Lower bounds from smaller clusters, for charges (−2, +3, +2, −2, −1) of masses (10, 5, 5, 2, 1) in a plane

Five point charges move in a continuous plane, with H = Σ pᵢ²/2mᵢ + Σᵢ<ⱼ qᵢqⱼ/rᵢⱼ and ħ = 1. Particles 1 to 5 have charges −2, +3, +2, −2, −1 and masses 10, 5, 5, 2, 1. E is the bottom of the spectrum, at zero total momentum. Labels such as 12 name groups of particles. Bound E by splitting H.

Bounds are rounded outwards (lower ones down, upper ones up). Gaps, and percentages of them, come from the printed numbers.

If H is split into pieces, E is at least the sum of their ground energies. An attraction −g/r with kinetic energy νk²/2, where the momentum k is conjugate to the separation, has the ground energy −2g²/ν. An isolated pair has ν = 1/mᵢ + 1/mⱼ:
attracting pairs | g | ν | energy alone
12 | 6 | 0.3 | −240
13 | 4 | 0.3 | −320/3
24 | 6 | 0.7 | −720/7
25 | 3 | 1.2 | −15
34 | 4 | 0.7 | −320/7
35 | 2 | 1.2 | −20/3

Drop the repulsions (14, 15, 23, 45) and divide each particle's kinetic energy equally among its attractions. Rounded down, the pairs get ν₁₂ = ν₁₃ = 0.1166; ν₂₄ = ν₃₄ = 0.3166; ν₂₅ = ν₃₅ = 17/30, so E ≥ −2[36/0.1166 + 16/0.1166 + 36/0.3166 + 9/(17/30) + 16/0.3166 + 4/(17/30)] ≥ −1266.32. Better, particle 1 gives all to 12; 2 gives all to 12; 3 gives all to 13; 4 gives 0.6 to 24 and 0.4 to 34; 5 gives 0.6 to 25 and 0.4 to 35. Then ν₁₂ = ν₂₄ = 0.3; ν₁₃ = ν₃₄ = 0.2; ν₂₅ = 0.6; ν₃₅ = 0.4, and E ≥ −2[2 × 36/0.3 + 2 × 16/0.2 + 9/0.6 + 4/0.4] = −850.00.

At zero total momentum p₁ can be eliminated, and any combination Σcₙpₙ with cⱼ − cᵢ = 1 (and c₁ = 0) is conjugate to the separation of i and j. A semidefinite program picks
k₁₂ = p₂ + 0.276p₃ + 0.495p₄ + 0.383p₅, ν₁₂ = 0.277
k₁₃ = 0.165p₂ + p₃ + 0.372p₄ + 0.333p₅, ν₁₃ = 0.239
k₂₄ = −0.168p₂ + 0.114p₃ + 0.832p₄ + 0.05p₅, ν₂₄ = 0.481
k₂₅ = −0.027p₂ + 0.012p₃ + 0.002p₄ + 0.973p₅, ν₂₅ = 0.662
k₃₄ = 0.064p₂ − 0.306p₃ + 0.694p₄ − 0.007p₅, ν₃₄ = 0.342
k₃₅ = 0.005p₂ − 0.048p₃ − 0.004p₄ + 0.952p₅, ν₃₅ = 0.445
To three decimals, Σνk² is 0.299p₂² + 0.299p₃² + 0.599p₄² + 1.098p₅² + 0.199p₂·p₃ + 0.199p₂·p₄ + 0.2p₂·p₅ + 0.2p₃·p₄ + 0.199p₃·p₅ + 0.2p₄·p₅, and twice the kinetic energy is 0.3p₂² + 0.3p₃² + 0.6p₄² + 1.1p₅² + 0.2p₂·p₃ + 0.2p₂·p₄ + 0.2p₂·p₅ + 0.2p₃·p₄ + 0.2p₃·p₅ + 0.2p₄·p₅. Unrounded, the latter minus the former is positive semidefinite. So E ≥ −2[36/0.277 + 16/0.239 + 36/0.481 + 9/0.662 + 16/0.342 + 4/0.445] ≥ −682.25.

A triple can also keep part of a repulsion. Each takes a positive part of the kinetic form, which fixes its three ν (rounded here, with their shares of the isolated values; the rest of each is spent in triples that lack that pair). Its energy is at least inf (hφ)/φ for its Hamiltonian h and any φ > 0 (Barta). Here log φ is a polynomial of 255 terms in compactified distances, and Bernstein expansions verify the infimum. With optimized shares:
123: potential −3.06/r₁₂ − 4/r₁₃ + 4.44/r₂₃, with ν₁₂ = 0.1461 (49%), ν₁₃ = 0.2476 (83%), ν₂₃ = 0.1524 (38%). Its pair 13 alone would have −129.2, and the triple is above −131.572.
124: potential −2.4/r₁₂ − 4.32/r₂₄ + 4/r₁₄, with ν₁₂ = 0.1232 (41%), ν₂₄ = 0.3619 (52%), ν₁₄ = 0.1397 (23%). Its pair 24 alone would have −103.1, and the triple is above −104.859.
125: potential −0.54/r₁₂ − 2.88/r₂₅ + 2/r₁₅, with ν₁₂ = 0.02887 (9.6%), ν₂₅ = 0.71741 (60%), ν₁₅ = 0.59183 (54%). Its pair 25 alone would have −23.12, and the triple is above −23.888.
245: potential −0.06/r₂₄ − 0.12/r₂₅ + 0.08/r₄₅, with ν₂₄ = 0.007413 (1.1%), ν₂₅ = 0.030832 (2.6%), ν₄₅ = 0.025935 (1.7%). Its pair 24 alone would have −0.9713, and the triple is above −1.163.
345: potential −1/r₃₄ − 2/r₃₅ + 1.92/r₄₅, with ν₃₄ = 0.1250 (18%), ν₃₅ = 0.4868 (41%), ν₄₅ = 0.2861 (19%). Its pair 35 alone would have −16.43, and the triple is above −16.682.
234: potential −1.62/r₂₄ − 3/r₃₄ + 1.56/r₂₃, with ν₂₄ = 0.2584 (37%), ν₃₄ = 0.4321 (62%), ν₂₃ = 0.0364 (9.1%). Its pair 34 alone would have −41.66, and the triple is above −53.228, by a smaller φ of 71 terms.
No attraction goes to 134, 135 or 235. So E ≥ −131.572 − 104.859 − 23.888 − 1.163 − 16.682 − 53.228 ≥ −331.40.

From above, 300 correlated Gaussians give E ≤ −293.23, in ball arithmetic. Relative to that energy:
pieces | E ≥ | gap | seconds
pairs, equal shares | −1266.32 | 332% | –
pairs, tuned shares | −850.00 | 190% | –
pairs, mixed momenta | −682.25 | 133% | 0.04
triples | −331.40 | 13% | 350
Thus −331.40 ≤ E ≤ −293.23, from the row for triples. Triples close 90% of the gap that pairs leave.

The rest is uncertified. The triples' own trial energies add up to −321.56, so up to about 26% of their gap comes from bounding them, and the rest from the splitting. With the repulsions dropped, the best triples would give about −658. In the Gaussian state the repulsion is 60.8 (14), 8.34 (15), 74.4 (23) and 7.68 (45), or 39% of the pairs' gap of 389.02. Each triple's mean in that state exceeds its bound. The last column is the loss, relative to |E|, of the best splitting without that triple and its copies.
triple | mean | excess, over all copies | loss without it
123 | −122.469 | 9.103 | 28%
124 | −93.232 | 11.627 | 23%
125 | −21.733 | 2.155 | 3.5%
245 | −0.714 | 0.449 | under 0.5%
345 | −12.903 | 3.779 | 2.3%
234 | −42.184 | 11.044 | 9.4%

The relaxations' optimal ⟨1/r⟩, beside the Gaussian state's:
pairs | coupling | pairs' optimum | triples' optimum | Gaussians
12 | −6 | 86.6 | 65 | 76.4
13 | −4 | 66.9 | 31 | 15.8
14 | +4 | dropped | 15 | 15.2
15 | +2 | dropped | 5.3 | 4.17
23 | +6 | dropped | 14 | 12.4
24 | −6 | 49.9 | 25 | 17.8
25 | −3 | 18.1 | 7.7 | 4.23
34 | −4 | 46.8 | 26 | 22.0
35 | −2 | 18.0 | 6.7 | 4.21
45 | +2 | dropped | 3.4 | 3.84